Quantum energy of scalar vibrations on the hyperhoneycomb lattice with two types of bond at T = 1/2

The infinite hyperhoneycomb lattice has sites A, B, C and D in each cell (r₁,r₂,r₃). With a bare letter meaning cell 0, the bonds of type 1 are the translates of A–B, A–B(0,−1,0), A–D(0,0,−1), C–D and C–D(−1,0,0); those of type 2 are the translates of B–C. Each site has one displacement u, with mass 1 on A, D and 4 on B, C. Bonds have energy ½κ(u − u′)², with κ = 3 on type 1 and 1 on type 2. With ħ and Boltzmann's constant 1, bound W, the excess of the quantum over the classical mean energy per mode.

Bounds are rounded outwards (lower ones down, upper ones up), and the gaps between them come from the printed numbers.

W is the mean of g = T(y coth y − 1), y = √x, over the eigenvalues x = ω² of D, the matrix of force constants with each row divided by the mass of its site. As a sum of 2Tx/(x + ν²) over Matsubara frequencies ν, g(x) has derivatives of alternating sign. The absolute entries of D map the site weights (6, 1, 1, 6) to (78, 11, 11, 78), at most 13 times as much, so x ≤ 13.

Each of the two sites A and D has two springs of 3 to mass 4 and one spring of 3 to mass 1, so Dᵢᵢ = 9 and (D²)ᵢᵢ = 9² + 2×9/4 + 9 = 189/2.
Each of the two sites B and C has two springs of 3 to mass 1 and one spring of 1 to mass 4, so Dᵢᵢ = 7/4 and (D²)ᵢᵢ = (7/4)² + 2×9/4 + 1/16 = 61/8.

For k = 0, 1, …, the moments mₖ = ⟨xᵏ⟩ begin 1, 43/8, 817/16, 17965/32, 417505/64, 9992383/128, 15202849/16, 2989932635/256. The means of (13 − x)xᵏ begin 61/8, 301/16, 3277/32, 49585/64, 862747/128, 8278187/128.

A Gauss, Radau or Lobatto rule replaces the spectrum by a few weighted nodes with the same moments up to order K, fixing none, one or both ends of x's range as nodes. The others are the roots of a polynomial that is orthogonal under the weight which vanishes at those ends. The rule integrates a Hermite interpolant of g, whose remainder has one sign, so rules with a node at 0 give lower bounds and the others upper bounds.
K = 1: Lobatto gives (61/104) g(0) + (43/104) g(13), so W ≥ 0.539.
   Gauss gives g(43/8), so W ≤ 0.682.
K = 2: Radau gives (33/76) g(0) + (43/76) g(19/2), so W ≥ 0.592.
   Radau gives 0.72393 g(301/122) + 0.2761 g(13) ≈ 0.2580 + 0.3604, so W ≤ 0.619.
K = 3: Lobatto gives 0.32070 g(0) + 0.45735 g(3277/602) + 0.22195 g(13) ≈ 0 + 0.3150 + 0.2897, so W ≥ 0.6047.
   Gauss, from the roots of 86x² − 1113x + 1591, gives 0.61334 g(1.6364) + 0.38666 g(11.305) ≈ 0.1515 + 0.4583, so W ≤ 0.6098.
K = 4: Radau, from the roots of 35002x² − 545885x + 1530030, gives 0.2504 g(0) + 0.43161 g(3.6633) + 0.317944 g(11.9325) ≈ 0 + 0.21561 + 0.39127, so W ≥ 0.6068.
   Radau, from the roots of 36432x² − 339718x + 348863, gives 0.52535 g(1.1750) + 0.291265 g(8.14974) + 0.183384 g(13) ≈ 0.09563 + 0.27288 + 0.23940, so W ≤ 0.6080.
K = 5: Lobatto, from the roots of 2790904x² − 32398934x + 61424949, gives 0.1812 g(0) + 0.41057 g(2.3865) + 0.24148 g(9.2223) + 0.16678 g(13) ≈ 0 + 0.14209 + 0.24762 + 0.21772, so W ≥ 0.60743.
   Gauss, from the roots of 4087336x³ − 81231458x² + 404970789x − 323492643, gives 0.477435 g(0.983066) + 0.266400756 g(6.49453244) + 0.25616449 g(12.396338) ≈ 0.0735354 + 0.2104300 + 0.3236648, so W ≤ 0.60764.

Gaps are relative to the last row's midpoint, W ≈ 0.608.
K | W ≥ | W ≤ | gap/W
6 | 0.607592 | 0.607612 | 0.0033%
7 | 0.6075954 | 0.6075983 | 0.00048%
8 | 0.60759655 | 0.60759714 | 9.7×10⁻⁵%
These rules and 16 exact moments took 0.1 s. The Wigner–Kirkwood series begins 43/48 − 817/1440 + 3593/6048 − 83501/120960 ≈ 0.2322, with growing terms from the second on. Over a range of T, K = 8 gives:
T | W ≥ | W ≤
2 | 0.215634 | 0.215635
1 | 0.391415 | 0.391416
1/2 | 0.607596 | 0.607598
1/4 | 0.78519 | 0.78536
1/8 | 0.8972 | 0.8996

Taking diagonal elements on B alone, with moments 1, 7/4, 61/8, 991/16, 20155/32, 447973/64, …, bounds its kinetic energy per coordinate: 0.370260848 ≤ ⟨p²/2m⟩ ≤ 0.370260943, where classically it is 1/4.